The scattering parameter of the short-range Ewald potential in four dimensions, ℓ = 0, bounded by its Born series

In the continuum in four dimensions, H = −∇² + g v(r) (ħ = 1, mass ½), with v(r) = erfc(r)/r. At zero energy and ℓ = 0 the radial function R approaches 1 − a/r². How tightly do N Born terms confine a at g = 25 and g = −6.2, and what changes with ℓ = 1?

Bounds are rounded outwards (lower ones down, upper ones up), as is the limit on the eigenvalues x, but coefficients in formulas go to the nearest. Percentages, except shares of μ, come from the printed numbers.

In the Born series a = m₀g − m₁g² + m₂g³ − …, each order inserts v and the zero-energy Green function 1/(2 max(r, s)²) once more. Piecewise Taylor polynomials enclose these nested integrals in 0.4 s:

m₀ = ∫ r³ v dr/2 ≈ 0.09403160
m₁ ≈ 0.008538736, m₂ ≈ 0.0009970681, m₃ ≈ 0.0001241018, m₄ ≈ 0.00001576301, m₅ ≈ 2.016347×10⁻⁶, m₆ ≈ 2.585858×10⁻⁷

These are moments of a positive measure μ on the eigenvalues x of the Birman–Schwinger kernel K = √v (−∇²)⁻¹ √v, and a = ∫ g dμ/(1 + gx). Here Tr K ≈ 0.28209 and Tr K² ≈ 0.020035, which exceeds each x², so 0 < x < 1/7. For g > −7, Jensen's inequality for dμ shows that 0.0940316g/(1 + 0.0908071g) is below a for repulsion and above it for attraction. For x dμ it gives a ≤ 0.0940316g − 0.00853874g²/(1 + 0.116770g). For (1 − 7x)dμ, whose mean is (m₁ − 7m₂)/(m₀ − 7m₁) ≈ 0.0455119, it gives a ≥ 0.0502783g/(1 + 0.0455119g) + 0.0437533g/(1 + g/7). With m₀m₂ − m₁² ≈ 0.000020846, m₀m₃ − m₁m₂ ≈ 3.1558×10⁻⁶ and m₁m₃ − m₂² ≈ 6.5528×10⁻⁸, the two-point Gauss rule sharpens the first formula to (0.0940316g + 0.00569638g²)/(1 + 0.151387g + 0.00314343g²). Decimals are shown rounded, while these formulas, the Born sums and the bounds use unrounded ones. The tables use such rules for N moments, fixing nodes at the ends of the range as needed (Radau, Lobatto), and gaps are relative to a as found by direct integration.

At g = 25 the series diverges, its radius being below m₀/m₁ ≈ 11.01:
N | Born sum | lower | upper | gap
1 | 2.351 | 0.514 | 2.36 | 207%
2 | −2.986 | 0.718 | 1.184 | 52%
3 | 12.59 | 0.827 | 0.990 | 18%
4 | −35.88 | 0.875 | 0.935 | 6.7%
5 | 118.1 | 0.8815 | 0.8954 | 1.6%
6 | −374.2 | 0.89008 | 0.8937 | 0.41%
7 | 1204 | 0.89027 | 0.89083 | 0.063%
Direct integration (uncertified) gives 0.89070, so the upper bound has 74% of the slack at N = 4.

At g = −6.2 the sector has no bound state, since 6.2 < 7:
N | Born sum | lower | upper | gap
1 | −0.5830 | −5.11 | −0.58 | 222%
2 | −0.9112 | −3.46 | −1.33 | 105%
3 | −1.149 | −2.81 | −1.77 | 51%
4 | −1.332 | −2.51 | −1.997 | 25%
5 | −1.477 | −2.20 | −2.0325 | 8.2%
6 | −1.591 | −2.069 | −2.03762 | 1.5%
7 | −1.682 | −2.0404 | −2.037969 | 0.12%
Direct integration (uncertified) gives −2.037997, so the four-term sum misses by 35% and the Gauss rule by 2.0%.

With ℓ = 1, R approaches r − a/r³:
m₀ = ∫ r⁵ v dr/4 ≈ 0.05641896
m₁ ≈ 0.0009536399, m₂ ≈ 0.00002863840, m₃ ≈ 1.034479×10⁻⁶
Now Tr K ≈ 0.14105 and Tr K² ≈ 0.0027266, so 0 < x < 1/19.1. For g > −19.1, 0.0479533g/(1 + 0.0106440g) + 0.00846563g/(1 + 10g/191) ≤ a ≤ 0.0564190g − 0.000953640g²/(1 + 0.0300306g). At g = 25 that is 1.038 ≤ a ≤ 1.071, around the integrated 1.0550, a gap of 3.1% instead of 18%. The Gauss rule (0.0564190g + 0.00152683g²)/(1 + 0.0439652g + 0.000235534g²) gives a ≥ 1.0527. Numerically, the largest x is 1/23.86 instead of 1/7.786, and its share of μ 21% instead of 61%.